The 4fφ level of BeLi⁶⁺ at R = 1.2 bohr

An electron in ℝ³ has H = −½Δ − 4/r_A − 3/r_B in atomic units, with A and B fixed 1.2 apart. In ξ = (r_A+r_B)/1.2 and η = (r_B−r_A)/1.2, 4fφ has axial angular momentum m = 3, no node in ξ and no node in η. We enclose the 4fφ eigenvalue E.

Bounds are rounded outwards (lower ones down, upper ones up). Gaps and percentages come from the printed numbers, unless stated otherwise.

At R = 0 the level is the 4f state of charge 7, at −49/32. At large R, 4fφ becomes A's n = 4 parabolic state with n₁ = 0, n₂ = 0, at −1/2. The united-atom series −49/32 + (7/96)R² estimates −1.426, without proof.

With E = −(25/18)p², 2r_Ar_B(H−E) splits into
X = −∂(ξ²−1)∂ + 9/(ξ²−1) + p²(ξ²−1) − 8.4ξ on ξ > 1 and Y = −∂(1−η²)∂ + 9/(1−η²) + p²(1−η²) − 1.2η on |η| < 1.
Let α be X's lowest eigenvalue, and β Y's lowest. Both grow with p, and they cancel at the p of 4fφ. So any p and λ with α ≥ λ ≥ −β prove E ≥ −(25/18)p², and the reverse inequalities prove the reverse.

For a lower bound take p = 1.025 and λ = −12.9, and put ν = 8.4/2p = 168/41 and x = 2.05(ξ−1). Expand in Laguerre functions, f = x^(3/2) e^(−x/2) Σ cₖLₖ⁽³⁾(x), whose squared norms go as the binomials C(k+3,3). X is the diagonal 4.1(k+2) − ν(ν−1) − 8.4, plus D†D with D = x d/dx + x/2 − 127/41, minus 9.225/(x+4.1). D†D is a sum of squares that link neighbouring k. The last term is −9/4 plus more squares, since f²x/(x+4.1) is the minimum of (f−d)² + xd²/4.1 over a second series d with coefficients dₖ. Dropping the squares that reach k ≥ 2 can only lower X + 12.9. It leaves a diagonal tail ≥ 5.95 and this form, exact in the proof and rounded here:
−2.242c₀² + 7.430c₁² + (1.598c₀ + 4c₁)² + 2.25(c₀ − d₀)² + 9(c₁ − d₁)² + 2.195(d₀ − d₁)².
Gaussian elimination, here and below on the exact form, gives the pivots 4.45 (d₀), 1.42 (c₀), 9.24 (d₁), 1.96 (c₁). Each negative one counts an eigenvalue under λ, and with no negative pivot, α ≥ −12.9.

On series Σ (2l+1)uₗPₗ⁽³⁾(η) of associated Legendre functions, Y − 12.9 has the form Σ C(l+3,6)[(2l+1)(l²+l−14.1)uₗ² + 1.2(l+4)(uₗ−uₗ₊₁)² + 1.050625(l+4)(l+5)(uₗ−uₗ₊₂)²/(2l+3)]. Dropping the squares that reach l ≥ 7 leaves a tail ≥ 41.9 and this symmetric 4×4 band matrix:
l | diagonal | to l+1 | to l+2 | pivot
3 | 0.2372 | −8.4 | −6.537 | 0.237
4 | 495.4 | −67.2 | −48.14 | 198
5 | 5273 | −302.4 | – | 4643
6 | 30817 | – | – | 30775
With no negative pivot, β ≥ 12.9 and E ≥ −(25/18)(1.025)² ≥ −1.460.

For an upper bound keep every square, but set the coefficients with k ≥ 2 or l ≥ 7 to zero, which can only raise α and β. At p = 1.015, λ = −13 and ν = 120/29, X + 13 gives
−2.515c₀² + 6.182c₁² + (1.638c₀ + 4c₁)² + 4(0.6379c₁)² + 2.25(c₀ − d₀)² + 9(c₁ − d₁)² + 2.217(d₀ − d₁)² + 11.08d₁²,
which is about −2.4 at (d₀, c₀, d₁, c₁) = (5, 10, 0, −2), so α < −13. Y − 13 gives Σ C(l+3,6)[(2l+1)(l²+l−14.2)uₗ² + 1.2(l+4)(uₗ−uₗ₊₁)² + 1.030225(l+4)(l+5)(uₗ−uₗ₊₂)²/(2l+3)], which is about −0.59 at (u₃, u₄, u₅, u₆) = (1, 0, 0, 0). So β < 13 and E < −1.430.

Keeping N Laguerre and L Legendre terms, and tuning p, gives these bounds on E. The spreads are the distances between the two bounds on α, and on β, at the true p.
N | L | α spread | β spread | lower | upper | gap/(−E) | time
0 | 0 | – | – | −1.88 | none | – | 5 ms
2 | 2 | 0.09 | 0.9 | −1.537 | −1.443 | 6.5% | 7 ms
2 | 4 | 0.09 | 6×10⁻⁵ | −1.4510 | −1.4434 | 0.53% | 8 ms
3 | 4 | 0.0004 | 6×10⁻⁵ | −1.446143 | −1.446104 | 0.0027% | 7 ms
4 | 6 | 1×10⁻⁵ | 1×10⁻⁹ | −1.4461181 | −1.4461169 | 8.3×10⁻⁵% | 7 ms
5 | 6 | 9×10⁻⁷ | 1×10⁻⁹ | −1.446117452 | −1.446117372 | 5.5×10⁻⁶% | 9 ms
The first row, with no squares, solves 8p + 4.2/p − 17.64/p² = −0.15. With long cuts but one whole group of squares omitted, the bound is −1.56 without the differences of the dₖ (7.9% too low), −1.56 without D†D (7.9% too low), −1.56 without 1.2(1−η) (7.9% too low) and −1.534 without p²(1−η²) (6.1% too low). The estimate −1.426 was 1.4% too high.

Uncertified, the eigenfunctions of X and Y for 4fφ have ⟨ξ⟩ = 3.858, ⟨ξ²⟩ = 16.50, ⟨η⟩ = 0.035 and ⟨η²⟩ = 0.114. So ⟨1/r_A⟩ = (5/3)(3.858 + 0.035)/(16.50 − 0.114) = 0.396, ⟨1/r_B⟩ = (5/3)(3.858 − 0.035)/(16.50 − 0.114) = 0.389. Their unrounded values give ⟨−½Δ⟩ = 1.30 and, by the virial theorem, dE/dR = 0.12.

Changing B's charge at R = 1.2, cuts that reach a gap of 0.01% before rounding give:
Z_B | p | N | L | E
0 | 0.60 | 3 | 4 | [−0.50003, −0.49998]
0.75 | 0.71 | 3 | 4 | [−0.69422, −0.69418]
1.5 | 0.81 | 3 | 4 | [−0.91712, −0.91708]
2.25 | 0.92 | 3 | 4 | [−1.1680, −1.1679]
3 | 1.0 | 3 | 4 | [−1.4462, −1.4461]
3.75 | 1.1 | 3 | 3 | [−1.7514, −1.7512]
The lowest m = 3 level is concave in Z_B, with slope −⟨1/r_B⟩, so the chords beside 3 prove 0.370 ≤ ⟨1/r_B⟩ ≤ 0.408.